Three electrons on a sphere around a monopole

Three electrons move on a continuous sphere of radius R = 2 bohr, pierced evenly by five flux quanta (all Landau levels, no Zeeman term). In units of R and ħ²/mR², and with kinetic momenta π, H = Σ½πᵢ² + ΣV over three pairs, with V = 2/r along the chord r. E is the lowest level with S = 1/2, L = 1/2.

Bounds are rounded outwards (lower ones down, upper ones up). Gaps come from the printed numbers.

Shells l = 5/2, 7/2, 9/2, 11/2, … have energies 1.25, 4.75, 9.25, 14.75, … This symmetry first occurs in the configuration (5/2)³, and has 1, 2, 2, 2, 1, 4, 1, … multiplets at kinetic energies 3.75, 7.25, 10.75, 11.75, 14.25, 15.25, 17.25, … So r ≤ 2 gives E ≥ 3.75 + 3 × 1 = 6.75.

In Legendre polynomials 1/r = ΣPₖ and r = 4/3 − (4/5)P₁ − (4/21)P₂ − (4/45)P₃ − (4/77)P₄ − … By exchange symmetry and angular momentum J, that state and the first of some other symmetries have these numbers of pairs.
pair | J | ⟨1/r⟩ = ⟨P₀⟩ + ⟨P₁⟩ + … | ⟨r⟩ | S = 1/2, L = 1/2 | S = 3/2, L = 3/2 | S = 1/2, L = 3/2 | S = 3/2, L = 5/2
(5/2)², antisymmetric | 0 | 1 − 5/7 + 5/14 − 5/42 + 1/42 + … = 6/11 | 24/13 | 0 | 0 | 0 | 2/3
(5/2)², antisymmetric | 2 | 1 − 23/49 + 1/28 + 29/588 − 1/84 + … = 325/539 | 1700/1001 | 3/2 | 15/7 | 3/7 | 5/6
(5/2)², antisymmetric | 4 | 1 + 5/49 − 5/28 − 95/1764 − 1/252 + … = 4199/4851 | 1292/1001 | 0 | 6/7 | 15/14 | 3/2
(5/2)², symmetric | 1 | 1 − 31/49 + 23/98 − 11/294 − 1/294 + … = 130/231 | 1800/1001 | 0 | 0 | 6/5 | 0
(5/2)², symmetric | 3 | 1 − 11/49 − 29/196 + 79/1764 + 19/1764 + … = 1105/1617 | 1.5366 | 3/2 | 0 | 3/10 | 0
For S = 1/2, L = 1/2, first order is 3.75 + 2 × (0.9045 + 1.0250), so E ≤ 7.609. Bazley's V ≥ Π(ΠV⁻¹Π)⁻¹Π, with Π projecting on this configuration, puts 1/⟨r⟩ for ⟨1/r⟩, giving 3.75 + 2 × (0.8832 + 0.9762) ≈ 7.469, but the untouched levels start at 7.25, so only that much is proved.

Projecting V + c on all products under a kinetic cut leaves the others above cut − 3c. For example 1/(V + 9.8) ≈ 0.0863 − 0.0110P₁ − 0.00844P₂ − 0.00673P₃ − … Against Rayleigh–Ritz there, relative to the Coulomb shift 3.84:
cut | multiplets | c | lower | upper | gap | time
11.75 | 5 | 1.3 | 7.584 | 7.595 | 0.29% | 40 ms
17.25 | 12 | 3.2 | 7.5892 | 7.5922 | 0.078% | 0.13 s
25.25 | 25 | 5.8 | 7.59061 | 7.59159 | 0.026% | 0.43 s
37.25 | 52 | 9.8 | 7.59111 | 7.59136 | 0.0065% | 2.3 s
At the last cut c = 0 would give 7.59038. Altogether 7.59111 ≤ E ≤ 7.59136. In the trial state's main configurations, the projected (and trial) state has weight 0.997 (0.997) in (5/2)³, 0.001 (0.001) in (5/2)(7/2)² and 0.001 (0.001) in (5/2)²(7/2), and its pairs average P₁ ≈ −0.357 (−0.357), P₂ ≈ −0.060 (−0.060) and P₃ ≈ 0.059 (0.059).

The same method encloses those other symmetries' lowest levels.
symmetry | first in | first order | lowest level | against E
S = 3/2, L = 3/2 | (5/2)³ | 3.75 + 2 × (1.2921 + 0.7419) ≈ 7.818 | [7.7566, 7.7578] | 0.16524 to 0.16669 above
S = 1/2, L = 3/2 | (5/2)³ | 3.75 + 2 × (0.2584 + 0.9274 + 0.6753 + 0.2050) ≈ 7.882 | [7.8122, 7.8153] | 0.22084 to 0.22419 above
S = 3/2, L = 5/2 | (5/2)³ | 3.75 + 2 × (0.3636 + 0.5025 + 1.2984) ≈ 8.079 | [7.9856, 7.9877] | 0.39424 to 0.39659 above